CH₃ torsion in 2-fluoro-3-methylfuran: the A–E splitting

The CH₃ group of 2-fluoro-3-methylfuran (SMILES Cc1ccoc1F) turns about its C–C bond. In cm⁻¹, on 2π-periodic functions,

H = −5.42 d²/dφ² + V, V = 244(1 − cos 3φ)/2 − 4(1 − cos 6φ)/2.

V was fitted to MP2/def2-TZVP energies along a relaxed scan, and F = 5.42 comes from the reduced moment of inertia; the rounded numbers define H.

H mixes the waves exp(imφ) only within a class of m modulo 3. Let E_A and E_E be the lowest levels for m ≡ 0 and m ≡ 1, and bound δ = E_E − E_A. All claims are about this model, not about experiment.

Bounds, including derived ones, are rounded outwards (lower ones down, upper ones up). Widths, ratios and the difference of two Ritz values come from the printed numbers.

With c = cos 3φ, V = 118 − 122c + 4c² ≥ 0. The positive function exp(bc) has local energy Hψ/ψ = V + 48.78(bc − b²(1 − c²)). At b = 0.96 that is 73.04435 − 75.1712c + 48.95565c², least at c = 0.768, so by Barta's inequality both levels are at least 44.18.

In plane waves the diagonal is 5.42m² + 120, and m is coupled to m ± 3 by −61 and to m ± 6 by 1. For E_E keep the 3 waves m = −2, 1, 4, whose diagonal entries are 141.68, 125.42, 206.72. The lowest eigenvector of this block is about (0.554, 0.772, 0.311), and gives E_E ≤ 57.2.

Since V ≥ 0 and E_E ≤ 57.2, on the omitted waves H − E_E is at least the diagonal matrix 5.42m² − 57.2, which is 78.3 at m = −5, 208.38 at m = 7, 289.68 at m = −8 and 484.8 at m = 10, and larger beyond. Eliminating them (a Schur complement) therefore takes at most Σₘ H_am H_mb/(5.42m² − 57.2) from the block, as a matrix in a and b. The corners lose 61²/78.3 + 1²/289.68 = 47.526 at m = −2 and 61²/208.38 + 1²/484.8 = 17.859 at m = 4; the off-diagonal entries beside them lose −0.779 and −0.293, and the diagonal loses 0.0176 at m = 1. With 37.6 subtracted from its diagonal, the lowered block has the positive pivots 56.55, 23.68, 1.0. So E_E ≥ 37.6.

Keeping more waves of least |m| in each class gives:

waves | E_A | E_E | δ | width/final δ | time
1 | ≤ 120.0 | ≤ 125.5 | no bound | – | 2 ms
3 | [45.15, 55.11] | [37.6, 57.2] | [−18, 13] | 330 | 10 ms
5 | [49.91, 50.09] | [49.94, 50.33] | [−0.15, 0.42] | 6.0 | 20 ms
7 | [49.95886, 49.95982] | [50.0528, 50.0560] | [0.0929, 0.0972] | 0.046 | 30 ms
9 | [49.9589946, 49.9589964] | [50.0533468, 50.0533549] | [0.0943504, 0.0943603] | 0.00010 | 50 ms
11 | [49.95899483, 49.95899484] | [50.05334768, 50.05334770] | [0.09435284, 0.09435287] | 3.2×10⁻⁷ | 70 ms

With 1 wave the omitted floor, 48.78 at |m| = 3, is not above the rounded upper bound 120, so E_A has no Schur bound. Barta's bound misses E_A by 5.8, or 61 times δ, and the Schur bound overtakes it with 3 waves. The two levels' brackets separate with 7 waves. The difference of two Ritz values is no bound: with 5 waves it is 0.24. For 2-fluoro-3-methylfuran the splitting is 2.8286 to 2.8287 GHz, 0.0174 of the free rotor's value 5.42 cm⁻¹.

Changing one thing at a time:

change | waves | E_A | δ | lower end/0.09435284
CD₃ (F = 2.77) | 13 | [36.359, 36.360] | [0.002413, 0.002414] | 0.0256
CT₃ (F = 1.89) | 15 | [30.239, 30.240] | [0.0001637, 0.0001638] | 0.00173
cos 6φ term dropped | 11 | [51.229, 51.230] | [0.0909019, 0.0909020] | 0.963
coefficient 244 lowered to 210 | 9 | [45.890, 45.891] | [0.1590, 0.1591] | 1.69
coefficient 244 raised to 280 | 11 | [53.943, 53.944] | [0.05582, 0.05583] | 0.592

Without the term in cos 6φ H is Mathieu's operator with q = 244/48.78 ≈ 5.00205. The deep-well formula 292.68·√(2/π)·q^(3/4)·exp(−4√q) gives 0.1017, which is 1.12 times the certified 0.0909019.

Gaps and ratios use the printed bounds unless stated. Intermediate decimals and uncertified values are each rounded from full precision. The final splitting is the row with 11 waves.